Casimir bounds for a Heisenberg magnet on a graph of twelve sites and twelve bonds

Site i has spin sᵢ and spin vector Sᵢ (ħ = 1). Enclose the lowest eigenvalue E₀ of
  (a) H = S₁·S₂ + S₂·S₃ + 3S₃·S₄ + 3S₃·S₅ + S₅·S₆ + 3S₆·S₇ + 2S₆·S₈ + 2S₇·S₉ + 2S₈·S₁₀ + S₈·S₁₁ + 3S₉·S₁₂ + S₁₁·S₁₂, with all spins 1/2
  (b) H = 2S₁·S₂ + 2S₂·S₃ + S₃·S₄ + S₃·S₅ + 2S₅·S₆ + S₆·S₇ + S₆·S₈ + 2S₇·S₉ + S₈·S₁₀ + S₈·S₁₁ + 2S₉·S₁₂ + 2S₁₁·S₁₂, with all spins 1/2
  (c) H = 2S₁·S₂ + S₂·S₃ + S₃·S₄ + 4S₃·S₅ + 4S₅·S₆ + 4S₆·S₇ + 2S₆·S₈ + 2S₇·S₉ + S₈·S₁₀ + 2S₈·S₁₁ + 2S₉·S₁₂ + 2S₁₁·S₁₂, with spin 1/2 on sites 1, 4, 5, 8, 9 and 11; 1 on sites 2, 3, 6, 7, 10 and 12

(a) Giving each term its own lowest eigenvalue, E₀ ≥ −69/4. Larger blocks can do better, and the addition of angular momenta solves some of them.

If the spins of two groups of sites add up to p ≥ q, the scalar product of their spin vectors is at least −q(p + 1). Allowing stars (a site with some of its neighbours), write H as the sum of the left sides in
  S₁·S₂ ≥ −(1/2)·(3/2) = −3/4
  S₈·S₁₀ ≥ −3/4
  2S₉·S₁₂ ≥ −2·(1/2)·(3/2) = −3/2
  2S₃·(S₄ + S₅) ≥ −2·(1/2)·2 = −2
  S₃·(S₂ + S₄ + S₅) ≥ −(1/2)·(5/2) = −5/4
  S₆·(S₅ + S₇ + S₈) ≥ −5/4
  2S₇·(S₆ + S₉) ≥ −2
  S₈·(S₆ + S₁₀ + S₁₁) ≥ −5/4
  S₁₂·(S₉ + S₁₁) ≥ −(1/2)·2 = −1
The shared terms add up: 1 + 1 = 2 for S₈·S₁₀, S₆·S₈; 2 + 1 = 3 for S₉·S₁₂, S₃·S₄, S₃·S₅; 1 + 2 = 3 for S₆·S₇. So E₀ ≥ −47/4 = −11.75.

For an upper bound, take the state with
  S₄ + S₅ (spin 1) and S₃ coupled to spin 1/2 up, with scalar product −1 and ⟨S₃ᶻ⟩ = −1/6, ⟨S₄ᶻ⟩ = ⟨S₅ᶻ⟩ = 1/3
  the singlets S₁·S₂ = S₆·S₇ = S₈·S₁₀ = S₉·S₁₂ = −3/4
  S₁₁ᶻ = 1/2
In a group of sites at its largest spin p, Sᵢ acts as sᵢ/p times the group's spin, and an inner bond gives sᵢsⱼ. The moments follow from a rule: if spins p and q are coupled to total spin S with Sᶻ = S, the first has the mean z component [S(S+1) + p(p+1) − q(q+1)]/(2S + 2). A bond between separate factors of the state gives ⟨Sᵢᶻ⟩⟨Sⱼᶻ⟩. This gives ⟨H⟩ = −3/4 + 3·(−1/2) + 3·(−1/2) + 3·(−3/4) + 2·(−3/4) + 3·(−3/4) = −39/4 = −9.75.

Hence −11.75 ≤ E₀ ≤ −9.75, a gap of 21% of the trial energy's depth below the spectrum's mean (at 0). Numerically (uncertified) E₀ ≈ −10.5113, so the lower bound has 62% of the slack.

(b) Term by term, E₀ ≥ −27/2.

Allowing stars, write H as the sum of the left sides in
  S₁·S₂ ≥ −3/4
  2S₅·S₆ ≥ −3/2
  S₇·S₉ ≥ −3/4
  S₂·(S₁ + S₃) ≥ −1
  S₃·(S₂ + S₄ + S₅) ≥ −5/4
  S₇·(S₆ + S₉) ≥ −1
  S₈·(S₆ + S₁₀ + S₁₁) ≥ −5/4
  2S₁₂·(S₉ + S₁₁) ≥ −2
Here 1 + 1 = 2 for S₁·S₂, S₇·S₉, S₂·S₃. So E₀ ≥ −19/2 = −9.5.

For an upper bound, take the state with
  S₁ + S₃ (spin 1) and S₂ + S₄ (spin 1) coupled to spin 0, with scalar product −2
  the singlets S₁₁·S₁₂ = S₅·S₆ = S₇·S₉ = S₈·S₁₀ = −3/4
This gives ⟨H⟩ = 2·(−1/2) + 2·(−1/2) − 1/2 + 2·(−3/4) + 2·(−3/4) − 3/4 + 2·(−3/4) = −31/4 = −7.75.

Hence −9.5 ≤ E₀ ≤ −7.75, a gap of 23% of the trial energy's depth below the spectrum's mean (at 0). Numerically E₀ ≈ −8.3571, so the lower bound has 65% of the slack.

(c) Term by term, E₀ ≥ −63/2.

Allowing stars, write H as the sum of the left sides in
  2S₁·S₂ ≥ −2
  S₆·S₇ ≥ −1·2 = −2
  S₉·S₁₂ ≥ −1
  S₃·(S₂ + S₄ + S₅) ≥ −1·3 = −3
  3S₅·(S₃ + S₆) ≥ −3·(1/2)·3 = −9/2
  S₆·(S₅ + S₇ + S₈) ≥ −3
  2S₇·(S₆ + S₉) ≥ −2·1·(5/2) = −5
  S₈·(S₆ + S₁₀ + S₁₁) ≥ −(1/2)·(7/2) = −7/4
  S₁₁·(S₈ + S₁₂) ≥ −5/4
  S₁₂·(S₉ + S₁₁) ≥ −2
Here 1 + 1 + 2 = 4 for S₆·S₇; 1 + 1 = 2 for S₉·S₁₂, S₆·S₈, S₈·S₁₁, S₁₁·S₁₂; 1 + 3 = 4 for S₃·S₅; 3 + 1 = 4 for S₅·S₆. So E₀ ≥ −51/2 = −25.5.

For an upper bound, take the state with
  S₁ and S₂ coupled to spin 1/2 up, with scalar product −1 and ⟨S₁ᶻ⟩ = −1/6, ⟨S₂ᶻ⟩ = 2/3
  S₄ + S₅ (spin 1) and S₃ coupled to spin 0, with scalar product −2
  S₈ and S₁₀ coupled to spin 1/2 up, with scalar product −1 and ⟨S₈ᶻ⟩ = −1/6, ⟨S₁₀ᶻ⟩ = 2/3
  S₉ + S₁₁ (spin 1) and S₁₂ coupled to spin 0, with scalar product −2
  the singlet S₆·S₇ = −2
This gives ⟨H⟩ = 2·(−1) − 1 + 4·(−1) + 4·(−2) − 1 + 2·(−1) + 2·(−1) = −20.

Hence −25.5 ≤ E₀ ≤ −20, a gap of 28% of the trial energy's depth below the spectrum's mean (at 0).